Delsarte–Yudin bounds for 32 particles on the sphere S⁵ with the flat-topped repulsion exp(−(r/1.2)³)

N = 32 classical particles lie on the unit sphere in ℝ⁶, and r is the chord between two. The energy E sums exp(−(r/1.2)³) over all 496 pairs, and E₀ is its minimum. Particles may coincide.

Bounds are rounded outwards (lower ones down, upper ones up). Gaps and the slack on the trial come from the printed bounds, and shares of the slack are rounded so that they add up.

Write exp(−(r/1.2)³) as f(t), with t = x·y = 1 − r²/2. The zonal polynomials of S⁵ are P₁ = t, P₂ = (6t² − 1)/5, P₃ = (8t³ − 3t)/5, P₄ = (80t⁴ − 48t² + 3)/35, P₅ = (24t⁵ − 20t³ + 3t)/7, … By the addition theorem, each structure factor S_k = 1 + (1/16) Σ_pairs P_k(t) is a sum of squares. For h = Σ c_k P_k,
E = 512 c₀ − 16 h(1) + Σ_pairs (f − h) + 16 Σ_(k≥1) c_k S_k,
so E₀ ≥ 512 c₀ − 16 h(1) if h ≤ f and c₁, c₂, … ≥ 0. Numerically f = 0.265 + 0.515 P₁ + 0.326 P₂ + 0.0310 P₃ − 0.0687 P₄ − 0.0442 P₅ − 0.0137 P₆ + … The negative P₄ term rules out h = f.

Linear programs find h, and interval arithmetic proves h ≤ f. The dual optimum (uncertified) gives a particle w partners at each contact point t, and its first negative S_k shows the least degree worth trying next.
degree | t (w) with w ≥ 0.01 | f(t) | lower bound | next S_k ≤ −0.002 (k ≤ 14) | seconds
1 | −0.032 (31) | 0.18 | 89.1 | S₂ = −5.2 | 0.03
2 | −1 (3.3), 0.051 (26.7), 1 (0.94) | 0.01, 0.22, 1 | 109.916 | S₃ = −2.2 | 0.01
3 | −1 (2.7), 0 (26.7), 1 (1.7) | 0.01, 0.195, 1 | 110.111 | – | 0.03

The best of 300 descents puts the particles on 12 sites, to within r = 0.02: 8 sites holding 3 and 4 sites holding 2. Pairs of sites lie at t = −0.995 (×4), −0.990 (×2), −0.053 (×6), −0.033 (×16), −0.001 (×12), 0.005 (×4), 0.039 (×16), 0.062 (×6). Its S_k start 0.0026, 0.046, 0.29, 7.5, 0.23, 3.9. Its verified energy gives 110.111 ≤ E₀ ≤ 110.493. Random positions average 131.48, so the correlation energy (the amount that the upper bound saves) is 20.99. Relative to the correlation energy, the gap is 102% at degree 1, 2.7% at 2 and 1.8% at 3.

A short certificate is exactly
h = 0.24625 + 0.4843 P₁ + 0.2586 P₂ + 0.0108 P₃,
with h ≤ f proved on 19 subintervals. It has h(1) = 0.99995 against f(1) = 1, so E₀ ≥ 110.080. Its slack on the trial is 0.413. From unrounded values, the S_k supply 62.9% of that, including S₁ (4.9%), S₂ (45.9%) and S₃ (12.1%). The table shares out the rest, assigning the trial's pairs to the nearest local minimum of f − h.
t | P₁, P₂, P₃ | f | h | pairs | share of slack
−1 | −1, 1, −1 | 0.00976 | 0.00975 | 42 | 9.1%
0.0001 | 0.0001, −0.2, −6×10⁻⁵ | 0.19465 | 0.19458 | 426 | 27.7%
1 | 1, 1, 1 | 1.00000 | 0.99995 | 28 | 0.3%

The same h gives E₀ ≥ 0.123125N² − 0.499975N for every N.
N | lower | trial's sites × occupancy | upper
30 | 95.813 | 6×3 + 6×2 | 96.135
31 | 102.823 | 7×3 + 5×2 | 103.213
32 | 110.080 | 8×3 + 4×2 | 110.493
33 | 117.583 | 9×3 + 3×2 | 117.974
34 | 125.333 | 10×3 + 2×2 | 125.655

Must particles come close? If all pairs have r ≥ r₀, h ≤ f is only needed there, and degree 14 gives E ≥ 110.151 for r₀ = 0.05, E ≥ 110.267 for r₀ = 0.1 and E ≥ 110.683 for r₀ = 0.2. The last exceeds the upper bound, so every ground state has a pair with r < 0.2.